Classical spins with Kitaev terms on the simple cubic lattice, with J₁, K₂ and J₃

The infinite simple cubic lattice consists of the integer points (x, y, z), with metric R² = x² + y² + z². Each site has a classical unit vector S in three dimensions, and each pair of class 1 has the energy J₁ S·S′, each pair of class 2 has the energy K₂ S_γS′_γ and each pair of class 3 has the energy J₃ S·S′. For the separation (x, y, z) from S to S′, n is the shortest integer vector along it, and γ is the axis on which n vanishes.

class | R² | example | pairs per site
1 | 1 | (0,0,0) to (1,0,0) | 3
2 | 2 | (0,0,0) to (1,1,0) | 6
3 | 3 | (0,0,0) to (1,1,1) | 4

Bound the ground-state energy per site, E₀, for (J₁, K₂, J₃) = (4, −2, −1), (6, −3, 1), (−3, 2, 1) and (−3, −3, −2).

Lower bounds given as decimals are rounded down. Gaps come from the printed bounds.

The Luttinger–Tisza method relaxes |S| = 1 on every site to ⟨|S|²⟩ = 1 on average. The energy is then a quadratic form in Fourier modes, so E₀ ≥ min λ(k), where λ is the lowest eigenvalue of Λ = ½ Σ M e^(ik·r), summed over the separations r, with M the matrix of a bond S·MS′. Here k·r = ux + vy + wz. The nonzero upper entries are
Λ(x,x) = J₁(cos u + cos v + cos w) + 2K₂ cos v cos w + 4J₃ cos u cos v cos w
Λ(y,y) = J₁(cos u + cos v + cos w) + 2K₂ cos u cos w + 4J₃ cos u cos v cos w
Λ(z,z) = J₁(cos u + cos v + cos w) + 2K₂ cos u cos v + 4J₃ cos u cos v cos w

Symmetric points of the zone, with some exact eigenvalues, are:
k₁ = (0°, 0°, 0°): 3J₁ + 2K₂ + 4J₃ (×3)
k₂ = (180°, 0°, 0°): J₁ − 2K₂ − 4J₃ (×2), J₁ + 2K₂ − 4J₃
k₃ = (180°, 180°, 0°): 4J₃ − J₁ − 2K₂ (×2), 2K₂ + 4J₃ − J₁
k₄ = (180°, 180°, 180°): 2K₂ − 3J₁ − 4J₃ (×3)

For (4, −2, −1), the largest singular value of M is 4 in class 1, 2 in class 2 and 1 in class 3, so term by term E₀ ≥ −3·4 − 6·2 − 4·1 = −28.
In floating point, λ = 4, 4, −12, −12 at the symmetric points. The least found is −12, at k₃ and k₄. A grid of N steps along each reciprocal period misses at most B(2π/N)²/8, where B sums bounds on Λ's second derivatives in those phases. With B = 36, the grids N = 8, 64, 2048 (refined only where needed, in interval arithmetic) each have the least λ = −12, and so prove E₀ ≥ −14.8, −12.044, −12.0001, in 9 s.
Collinear spins with periods (1,1,0), (1,0,1), (0,1,1), pointing along [0,0,−1] at (0,0,0); [0,0,1] at (1,0,0), have energies per site, coupling by coupling, of (−12, −4, 4) and E = −12. So −12.0001 ≤ E₀ ≤ −12. Relative to the size of the upper bound, the gaps were 133% (terms) and 0.00083% (Luttinger–Tisza, all from the grid and rounding).

For (6, −3, 1), the largest singular value of M is 6 in class 1, 3 in class 2 and 1 in class 3, so term by term E₀ ≥ −3·6 − 6·3 − 4·1 = −40.
Here λ = 16, −4, −8, −28 at the symmetric points. The least found is −28, at k₄. With B = 48, the grids N = 8, 64, 8192 each have the least λ = −28, and so prove E₀ ≥ −31.8, −28.058, −28.0001, in 0.1 s.
Collinear spins with periods (1,1,0), (1,0,1), (0,1,1), pointing along [1,0,0] at (0,0,0); [−1,0,0] at (1,0,0), have energies (−18, −6, −4) and E = −28. So −28.0001 ≤ E₀ ≤ −28. The gaps were 43% (terms) and 0.00036% (Luttinger–Tisza, all from the grid and rounding).

For (−3, 2, 1), the largest singular value of M is 3 in class 1, 2 in class 2 and 1 in class 3, so term by term E₀ ≥ −3·3 − 6·2 − 4·1 = −25.
Here λ = −1, −11, 3, 9 at the symmetric points. The least found is −11, at k₂. With B = 33, the grids N = 8, 64, 8192 each have the least λ = −11, and so prove E₀ ≥ −13.6, −11.040, −11.0001, in 0.2 s.
Collinear spins with periods (1,0,0), (0,1,0), (0,0,2), pointing along [−1,0,0] at (0,0,0); [1,0,0] at (0,0,1), have energies (−3, −4, −4) and E = −11. So −11.0001 ≤ E₀ ≤ −11. The gaps were 127% (terms) and 0.00091% (Luttinger–Tisza, all from the grid and rounding).

For (−3, −3, −2), the largest singular value of M is 3 in class 1, 3 in class 2 and 2 in class 3, so term by term E₀ ≥ −3·3 − 6·3 − 4·2 = −35.
Here λ = −23, −1, −11, 11 at the symmetric points. The least found is −23, at k₁. With B = 51, the grids N = 8, 64, 8192 each have the least λ = −23, and so prove E₀ ≥ −27.0, −23.062, −23.0001, in 0.1 s.
Parallel spins along (0,0,1) have energies (−9, −6, −8) and E = −23. So −23.0001 ≤ E₀ ≤ −23. The gaps were 52% (terms) and 0.00043% (Luttinger–Tisza, all from the grid and rounding).